Bounds on the addition energy of a square antiprism in the Hubbard model

The eight sites have one orbital each, and the 16 bonds are 1–2–…–8, 1–3, 1–7, 1–8, 2–4, 2–8, 3–5, 4–6, 5–7 and 6–8. The Hamiltonian is H = −t Σ hᵢⱼ + U Σ nᵢ↑nᵢ↓, where hᵢⱼ = Σσ (c†ᵢσ cⱼσ + h.c.) hops along a bond. Here t = 1 and U = 8, so energies are in units of t.

E(N) is the lowest energy of this finite lattice model with N electrons and any spin. We bound Δ = E(7) + E(5) − 2E(6).

Bounds are rounded outwards (lower ones down, upper ones up). Differences and percentages come from the printed numbers.

The one-electron levels are −4, −1.4142 (twice), 0, 1.4142 (twice) and 2 (twice), so six free electrons close a shell below a gap of 1.4142.

energy | N = 5 | N = 6 | N = 7 | second difference
free electrons | −12.2426 | −13.6568 | −13.6568 | 1.4142
least interaction energy | 0 | 0 | 0 | 0
best determinant found (upper bounds) | −7.472 | −6.642 | −4.554 | 1.258
Lanczos vector (upper bounds) | −9.141 | −8.903 | −6.523 | 2.142

The Lanczos vectors have spins 1/2, 0 and 1/2. To prove Δ > 0, lower bounds on E(5) and E(7) must add up to more than 2×(−8.903) = −17.806. For each N we minimize ⟨H⟩ over moments for which ⟨A†B⟩ is a positive semidefinite matrix and ⟨A†(Σnᵢ − N)⟩ = 0, averaging over the 16 permutations of the sites that preserve H, and verify the dual solution in interval arithmetic. For N = 5 and 7 every multiplet has a member with total Sᶻ = ½, so that is fixed too. Operators that lead to an impossible sector are set to annihilate the state. Rung 0 draws A and B from 1, cᵢσ, nᵢ, nᵢ↑nᵢ↓, cᵢ↑cᵢ↓ and the spins Sᵢ, and each later rung adds a family, all together with adjoints, spin-rotated images and i ↔ j.

rung | added | most moments | seconds | E(5) ≥ | E(6) ≥ | E(7) ≥ | Δ ≥ | Δ ≤
0 | – | 43 | 0.1 | −12.243 | −13.657 | −13.657 | −8.094 | 11.650
1 | nᵢ↓cᵢ↑ on the 8 sites | 59 | 0.1 | −10.573 | −9.900 | −8.156 | −0.923 | 4.136
2 | Sᶻᵢcⱼ↑ + S⁻ᵢcⱼ↓ on the 16 bonds | 181 | 0.6 | −9.737 | −9.319 | −7.342 | 0.727 | 2.974
3 | Sᶻᵢcₖ↑ + S⁻ᵢcₖ↓ on the 12 pairs i, k two bonds apart | 329 | 2.0 | −9.569 | −9.135 | −7.126 | 1.111 | 2.606
4 | S⁺ᵢcⱼ↓ on the 16 bonds | 512 | 5.5 | −9.485 | −9.125 | −7.061 | 1.260 | 2.586
5 | c†ᵢσ cⱼσ′ and cᵢσ cⱼσ′ on the 16 bonds | 640 | 7.1 | −9.472 | −9.122 | −7.052 | 1.282 | 2.580
6 | nᵢcⱼ↑ on the 16 bonds | 899 | 19 | −9.402 | −9.075 | −6.983 | 1.421 | 2.486
7 | three-site density matrices, ρ ⪰ 0 on the 32 connected triples | 1084 | 24 | −9.380 | −9.071 | −6.974 | 1.452 | 2.478

Rung 2 is the first to prove Δ > 0. By the last, six electrons are favoured over both 5 and 7 for every chemical potential between −8.903 + 9.380 = 0.477 and −6.974 + 8.903 = 1.929. From rung 6 on, the interaction provably widens the free gap of 1.4142. Rung 5 shows that the determinants' 1.258 is too low. The last brackets on the three energies are 0.239, 0.168 and 0.451 wide, which makes that on Δ 1.026 wide, or 48% of the trial states' |Δ|.

Rung 7 gives these bounds when it is told less about the sector.

rung 7 with | E(5) ≥ | E(6) ≥ | E(7) ≥ | Δ ≥ | Δ ≤
no condition on Sᶻ | −9.519 | −9.071 | −7.091 | 1.196 | 2.478
only ⟨Σnᵢ⟩ = N | −9.520 | −9.072 | −7.092 | 1.194 | 2.480

These are some of the last rung's uncertified moments, with the symmetry-averaged trial states' in brackets.

moment | N = 5 | N = 6 | N = 7
⟨n₁⟩ | 0.625 (0.625) | 0.750 (0.750) | 0.875 (0.875)
Σ⟨nᵢ↑nᵢ↓⟩ | 0.154 (0.177) | 0.249 (0.263) | 0.348 (0.381)

Around other electron numbers, rung 7 gives:

N | E(N) ≥ | E(N) ≤ | Δ ≥ | trial Δ | Δ ≤
2 | −7.483 | −7.482 | – | – | –
3 | −8.375 | −8.350 | −0.029 | 0.087 | 0.137
4 | −9.246 | −9.131 | 0.507 | 0.771 | 1.001
5 | −9.380 | −9.141 | −0.035 | 0.248 | 0.726
6 | −9.071 | −8.903 | 1.452 | 2.142 | 2.478
7 | −6.974 | −6.523 | −0.178 | 0.492 | 1.394
8 | −4.153 | −3.651 | 1.745 | 2.723 | 3.727
9 | 1.417 | 1.944 | 0.211 | 1.198 | 2.252
10 | 8.252 | 8.737 | – | – | –